Closed-form bounds for a 12-site piece of the square lattice in the Hubbard model

The sites, with one orbital each, lie on a square grid:

     1   2   3   4
     5       6   7   8
 9  10      11  12

The 13 nearest-neighbour bonds are 1–2–3–4, 6–7–8, 9–10, 11–12, 1–5, 3–6, 4–7, 5–10, 6–11 and 7–12. The Hamiltonian is H = −t Σ hᵢⱼ + U Σ nᵢ↑nᵢ↓, where hᵢⱼ = Σσ (c†ᵢσ cⱼσ + h.c.) hops along a bond. Here t = 1 and U = 3, so energies are in units of t.

We bracket E₀, the lowest energy of this finite lattice model with 12 electrons, from the bond graph and its spectrum. Working figures are rounded, while bounds come from interval arithmetic.

Bounds are rounded outwards (lower ones down, upper ones up), and working figures to the nearest. Gaps and percentages come from the printed bounds, and a percentage after “at least” is rounded down.

The graph is bipartite, with the seven sites 2, 4, 5, 6, 8, 9 and 12 on one sublattice and five on the other, so by Lieb's theorem the ground state has spin 1. Its adjacency matrix A has two zero eigenvalues, and the others are ±x, where y = x² solves y⁵ − 13y⁴ + 55y³ − 95y² + 67y − 16 = 0. So x = 2.584, 1.791, 1.342, 0.889 and 0.724. Dropping the repulsion gives E₀ ≥ −2Σx ≥ −14.661.

At half filling the repulsion equals 1.5Σ(nᵢ − 1)². Give each site all of its repulsion and half of each hop. Its d neighbours act as one orbital with hopping √d/2, so that star's lowest energy is 0.75 − √(0.5625 + d). With two of degree 1, seven of degree 2, two of degree 3 and one of degree 4, E₀ ≥ −2×0.5000 − 7×0.8508 − 2×1.1375 − 1.3861 = −10.6167.

Langer and Mattis's bound splits H − 9 by spin, into two copies of Tσ + 0.75Σsᵢ(nᵢσ − ½), where Tσ is one spin's hopping and sᵢ = 2nᵢ,−σ − 1 = ±1 is conserved. With s the diagonal matrix of those signs, each is at least −½tr√(A² + 0.5625 − 0.75(As + sA)). Changing sign on one sublattice reverses only the last term, so by concavity it can be dropped:
E₀ ≥ 9 − tr√(A² + 0.5625) ≈ 9 − 2(2.691 + 1.942 + 1.537 + 1.163 + 1.042) − 2×0.75 = −9.250, and the certified bound is E₀ ≥ −9.251.

For upper bounds, let the two spins fill the negative levels of −A with opposite staggered potentials ±Δ. At Δ = 1, with ω = √(x² + Δ²), each eigenvalue ±x contributes −x²/ω to the hopping energy and Δ/ω to the total staggered moment.

x | eigenvalues | ω | x²/ω | Δ/ω
2.584 | 2 | 2.771 | 2.410 | 0.361
1.791 | 2 | 2.051 | 1.564 | 0.488
1.342 | 2 | 1.674 | 1.076 | 0.597
0.889 | 2 | 1.338 | 0.591 | 0.747
0.724 | 2 | 1.235 | 0.424 | 0.810
0.000 | 2 | 1.000 | 0.000 | 1.000

The hopping energy is −12.130, and the moment per site is m = 0.6672. Each site's double occupancy is (1 − mᵢ²)/4, and uneven moments only lower the total, so this spin-density wave's repulsion is at most 9(1 − m²) ≈ 4.994, and E₀ ≤ −7.136. A self-consistent unrestricted determinant reaches −7.192, with |n↑ − n↓| = 0.81 (8), 0.78 (9), 0.72 (4), 0.71 (12), 0.67 (11), 0.66 (6), 0.64 (2), 0.63 (5), 0.62 (1), 0.60 (10), 0.54 (3) and 0.51 (7) on the sites in brackets.

A product of singlets puts the two-electron ground state on 1–5, 3–6, 7–8, 9–10 and 11–12 (1.5 − √6.25 = −1.0000 each), and leaves one electron on each of sites 2 and 4. The other eight bonds average to zero, so E₀ ≤ −5.000.

With the unrestricted determinant, −9.251 ≤ E₀ ≤ −7.192, a gap of 29% of that state's binding energy from separate sites. A Lanczos vector over 627,264 determinants reaches −8.160, so at least 47% of that gap is on the upper side. Redoing the closed-form constructions at other U gives:

U | E₀ ≥ | ≤ spin-density wave | ≤ product of singlets | gap to the best of these
0.5 | −13.477 | −13.211 | −8.827 | 2.0%
1 | −12.419 | −11.786 | −7.807 | 5.4%
2 | −10.648 | −9.150 | −6.180 | 16%
4 | −8.137 | −5.752 | −4.142 | 41%
8 | −5.354 | −3.137 | −2.360 | 71%
16 | −3.053 | −1.610 | −1.231 | 90%